Bosons with frustrated hopping on the hyperkagome lattice at filling 1/4

Each site of the infinite hyperkagome lattice (corner-sharing triangles in three dimensions) holds any number of bosons, n = b†b. A site has 4 neighbours.
H = Σ_⟨ij⟩ K_ij + Σ u_i, with K_ij = b_i†b_j + h.c. and u = 2n(n − 1).
Bound e, the lowest energy per site at mean density ⟨n⟩ = 1/4.

Bounds and percentage ranges are rounded outwards (lower ends down, upper ends up). Gaps and other percentages come from the printed numbers.

Anderson's bound writes H as a sum of overlapping cluster Hamiltonians h, each at least its lowest level. A chemical potential handles the density: replacing u by v = u + 4n shifts e by 1. Each h conserves N = Σ n, so small N can be diagonalized (levels at or near the minimum are rounded down, to certified floors). For the tail of large N, h is bounded by a sum of one-site floors, since ±K_ij ≤ n_i + n_j.
A bond has h = K₁₂ + ¼(v₁ + v₂). On |0, 2⟩, |1, 1⟩, |2, 0⟩ it is [3, √2, 0; √2, 2, √2; 0, √2, 3]. For N = 0…2 the lowest levels are 0, −0.0001, 0.438. For whole n the floor is 0.5n² − 0.5n ≥ 0 on each end, so h ≥ 0 for all N. So e ≥ −1 + 2 × (−0.0001) ≥ −1.001.

For the star of bonds around a site, let h be 0.49u + 1.81n at the centre, plus the mean of 0.51u + 1.61n + 2K over its 4 neighbours. For N = 0…6 the lowest levels are 0, −0.1166, −0.1163, −0.009, 0.207, 0.536, 0.983. For whole n the floor is 0.98n² − 1.17n ≥ 0.3n − 0.49 on the centre and 0.255n² − 0.3525n ≥ 0.3n − 0.3975 on each of 4 tips, so h ≥ 0.3N − 2.08, which is at least 0.02 from N = 7 on. The stars add up to H with u replaced by u + 3.42n, so e ≥ −0.855 − 0.1166 ≥ −0.972.

Trial states bound e from above. The best Gutzwiller product of one-site states that was found has probabilities P(0), P(1), … ≈ 0.759, 0.233, 0.008, <0.001, … with |⟨b⟩| = 0.48; its phases are optimized over a 6-site cell. From its unrounded amplitudes, on-site energy 0.034 and hopping −0.468 give e ≤ −0.434. Products of clusters of 2 sites, holding 1/4 of the bonds, give −0.436. Those of 3 sites, holding 1/2 of the bonds, give −0.439.

In the table, a cluster's bonds first have equal weights within a class, each with its share of its ends. Then each u, n and bond gets its own weight. The chemical potential is optimized for every entry. Sectors up to the listed N are certified one by one. A double star is a bond and every bond that touches it. A star's rim is the bonds among its tips. 'With all neighbours' adds every adjacent site, and all bonds among them. An asterisk means that the tail's floor is reached, so a higher N could do better. Gaps from the reweighted bounds to −0.439 are relative to T = 0.469, the size of the hopping energy in the cluster product.
clusters | sites | N ≤ | states in the largest sector | e ≥ (equal) | e ≥ (reweighted) | gap | seconds
bonds | 2 | 24 | 25 | −1.001 | −1.001 | 120% | 0.1
pairs of adjacent bonds | 3 | 4 | 15 | −1.001 | −1.001 | 120% | 0.06
triangles | 3 | 6 | 28 | −0.501 | −0.501 | 13% | 0.1
stars | 5 | 6 | 210 | −0.973 | −0.972 | 114% | 0.1
stars with their rims | 5 | 11 | 1365 | −0.501 | −0.501 | 13% | 4
double stars | 7 | 7 | 1716 | −0.934* | −0.876* | 93% | 3
bonds with all neighbours | 7 | 7 | 1716 | −0.901* | −0.876* | 93% | 3

At the optimum the 3-site cluster has N = 0 and 1 with weights 0.25 and 0.75, and P(n) ≈ 0.750, 0.250, <0.001, …, against 0.757, 0.236, 0.007, <0.001, … in the cluster product. Thus −0.501 ≤ e ≤ −0.439, and the Gutzwiller bound is too high by 1.0% to 15% of T.

With the hopping scaled by s, using reweighted triangles:
s | e ≥ | Gutzwiller e ≤ | its largest |⟨b⟩|
1/4 | −0.126 | −0.099 | 0.46
1/2 | −0.251 | −0.206 | 0.47
3/4 | −0.376 | −0.318 | 0.48
5/4 | −0.626 | −0.552 | 0.49
3/2 | −0.751 | −0.672 | 0.49
2 | −1.001 | −0.914 | 0.49
As e is concave in s, the true hopping energy at s = 1 is at least (−1.001 + 0.439)/1 = −0.562 and at most (−0.439 + 0.126)/0.75 < −0.417.